The fifth electron miniband of a nonpolar GaN/AlGaN superlattice with ten layers in 12.3 nm

At zero in-plane momentum, an electron's envelope u(z) has H = −(d/dz) p (d/dz) + V, with p = (38.1/m) meV nm² for a relative mass m. These model layers repeat without end:

layer | material | d (nm) | V (meV) | m
1 | Al0.5Ga0.5N | 0.5 | 850 | 0.26
2 | GaN | 2 | 0 | 0.2
3 | Al0.5Ga0.5N | 0.8 | 850 | 0.26
4 | Al0.1Ga0.9N | 2 | 160 | 0.21
5 | Al0.25Ga0.75N | 0.5 | 400 | 0.23
6 | Al0.1Ga0.9N | 1.5 | 160 | 0.21
7 | Al0.5Ga0.5N | 1 | 850 | 0.26
8 | GaN | 2 | 0 | 0.2
9 | Al0.5Ga0.5N | 0.5 | 850 | 0.26
10 | GaN | 1.5 | 0 | 0.2

Enclose miniband 5 for all Bloch vectors, in meV.

All bounds are rounded outwards (lower ones down, upper ones up). Widths, gaps and percentages come from the printed bounds.

A free (Neumann) cut lets u jump, so it can only lower the levels. A hard (Dirichlet) one forces u = 0, and can only raise them. Neither leaves any dependence on the Bloch vector. Cutting all ten interfaces leaves boxes with levels V + p(jπ/d)², from j = 0 if free and j = 1 if hard. Here p ≈ 146.538, 190.50, 146.538, 181.4286, 165.652, 181.4286, 146.538, 190.50, 146.538, 190.50 and pπ²/d² ≈ 5785.1, 470.04, 2259.8, 447.66, 6539.7, 795.83, 1446.3, 470.04, 5785.1, 835.63. Rounded outwards, the free levels start 0, 0, 0, 160, 160, 400 and the hard ones 471, 471, 608, 836, 956, 1881.

Cutting through the middles of layers 1, 3, 5, 7 and 9 leaves five wells.

between layers | lowest free levels ≥ | lowest hard levels ≤
1 and 3 | 141.3, 606.9 | 260.2, 1050.1
3 and 5 | 241.1, 629.0 | 412.7, 1175.7
5 and 7 | 275.5, 823.1 | 524.5, 1619.5
7 and 9 | 146.8, 616.5 | 251.0, 1009.6
9 and 1 | 170.8, 841.3 | 436.7, 1773.3

Sorted, these put miniband 5 in [275.5, 524.5] and miniband 6 above 606.9, which proves a gap between them.

Each level is certified by a count. A layer's solution with end values u and w gives ⟨H − E⟩ = a(u² + w²) − 2buw, where q = √(|E − V|/p), a = pq cot qd and b = pq/sin qd (hyperbolic if E < V). Adding these forms gives an exact Schur complement, a cyclic matrix in which neighbouring interfaces couple by −b (the last by +b if u is antiperiodic). So the levels below E number Σ ⌊qd/π⌋, over layers with E > V, plus that matrix's negative pivots (Wittrick–Williams).

By Floquet theory the bottom of miniband 5 is the fifth periodic level. At E = 427.6, with p and q unrounded in the later columns:

layer | E − V | q | qd | a | b
1 | −422.4 | 1.6978 | 0.849 | 360.31 | 260.63
2 | 427.6 | 1.4982 | 2.996 | −1952.03 | 1972.79
3 | −422.4 | 1.6978 | 1.358 | 284.02 | 136.99
4 | 267.6 | 1.2145 | 2.429 | −254.99 | 337.00
5 | 27.6 | 0.4082 | 0.204 | 326.69 | 333.62
6 | 267.6 | 1.2145 | 1.822 | −56.48 | 227.46
7 | −422.4 | 1.6978 | 1.698 | 266.05 | 94.26
8 | 427.6 | 1.4982 | 2.996 | −1952.03 | 1972.79
9 | −422.4 | 1.6978 | 0.849 | 360.31 | 260.63
10 | 427.6 | 1.4982 | 2.247 | −229.16 | 366.02

From the interface before layer 1, the diagonal is 131.15, −1591.72, −1668.01, 29.03, 71.70, 270.21, 209.57, −1685.98, −1591.72, 131.15 and the corner entry −366.02. These rounded entries have pivots 131, −2110, 177, −77.1, 1544, 198, −51.6, −1514, 980, 25.2, of the same signs as the exact ones, so the count is 0 + 4 = 4 and the bottom is above 427.6.

The top of miniband 5 is the fifth antiperiodic level. At E = 431.6:

layer | E − V | q | qd | a | b
1 | −418.4 | 1.6897 | 0.845 | 359.70 | 260.91
2 | 431.6 | 1.5052 | 3.010 | −2172.97 | 2191.81
3 | −418.4 | 1.6897 | 1.352 | 283.15 | 137.35
4 | 271.6 | 1.2235 | 2.447 | −266.48 | 346.83
5 | 31.6 | 0.4368 | 0.218 | 326.02 | 333.95
6 | 271.6 | 1.2235 | 1.835 | −60.12 | 229.98
7 | −418.4 | 1.6897 | 1.690 | 265.08 | 94.63
8 | 431.6 | 1.5052 | 3.010 | −2172.97 | 2191.81
9 | −418.4 | 1.6897 | 0.845 | 359.70 | 260.91
10 | 431.6 | 1.5052 | 2.258 | −235.21 | 370.87

From the interface before layer 1, the diagonal is 124.49, −1813.27, −1889.82, 16.67, 59.54, 265.90, 204.96, −1907.89, −1813.27, 124.49 and the corner entry 370.87. These rounded entries have pivots 124, −2360, 146, −113, 1126, 167, −112, −1828, 815, −25.6, of the same signs as the exact ones, so the count is 0 + 5 = 5 and the top is below 431.6.

Bisecting on the same count gives the levels for each choice of cut:

cut at | bottom ≥ | top ≤ | excess over the last row's width | time
every interface | 160 | 956 | 2.1×10⁴% | –
every barrier | 275.5 | 524.5 | 6351% | 0.98 s
middle of layer 1 only | 426.59 | 431.53 | 28% | 0.2 s on average
middle of layer 2 only | 335 | 673 | 8656% | –
middle of layer 3 only | 411.6 | 446.4 | 802% | –
middle of layer 4 only | 350 | 673 | 8268% | –
middle of layer 5 only | 315 | 481 | 4201% | –
middle of layer 6 only | 411 | 660 | 6351% | –
middle of layer 7 only | 412.0 | 446.8 | 802% | –
middle of layer 8 only | 335 | 674 | 8682% | –
middle of layer 9 only | 427.21 | 431.56 | 13% | –
middle of layer 10 only | 314 | 673 | 9201% | –
no cut | 427.66 | 431.52 | – | 0.2 s

The free cut in layer 5 loses about 113 at the bottom. Adding γu² just after it and subtracting γu² just before it changes nothing in the uncut crystal, but makes the bound 398.58 at γ = 330, 427.65 at γ = 650 and 405.11 at γ = 1300 meV nm. These γ are chosen from the uncut crystal's edge state, as about half, once and twice its p(du/dz)/u ≈ 653 there.

With no cut, the bottom is also at most 427.67 and the top at least 431.51, so the width lies in [3.84, 3.86]. Miniband 4 ends in [314.89, 314.90], so the gap below lies in [112.76, 112.78]. Miniband 6 starts in [673.18, 673.19], so the gap above lies in [241.66, 241.68].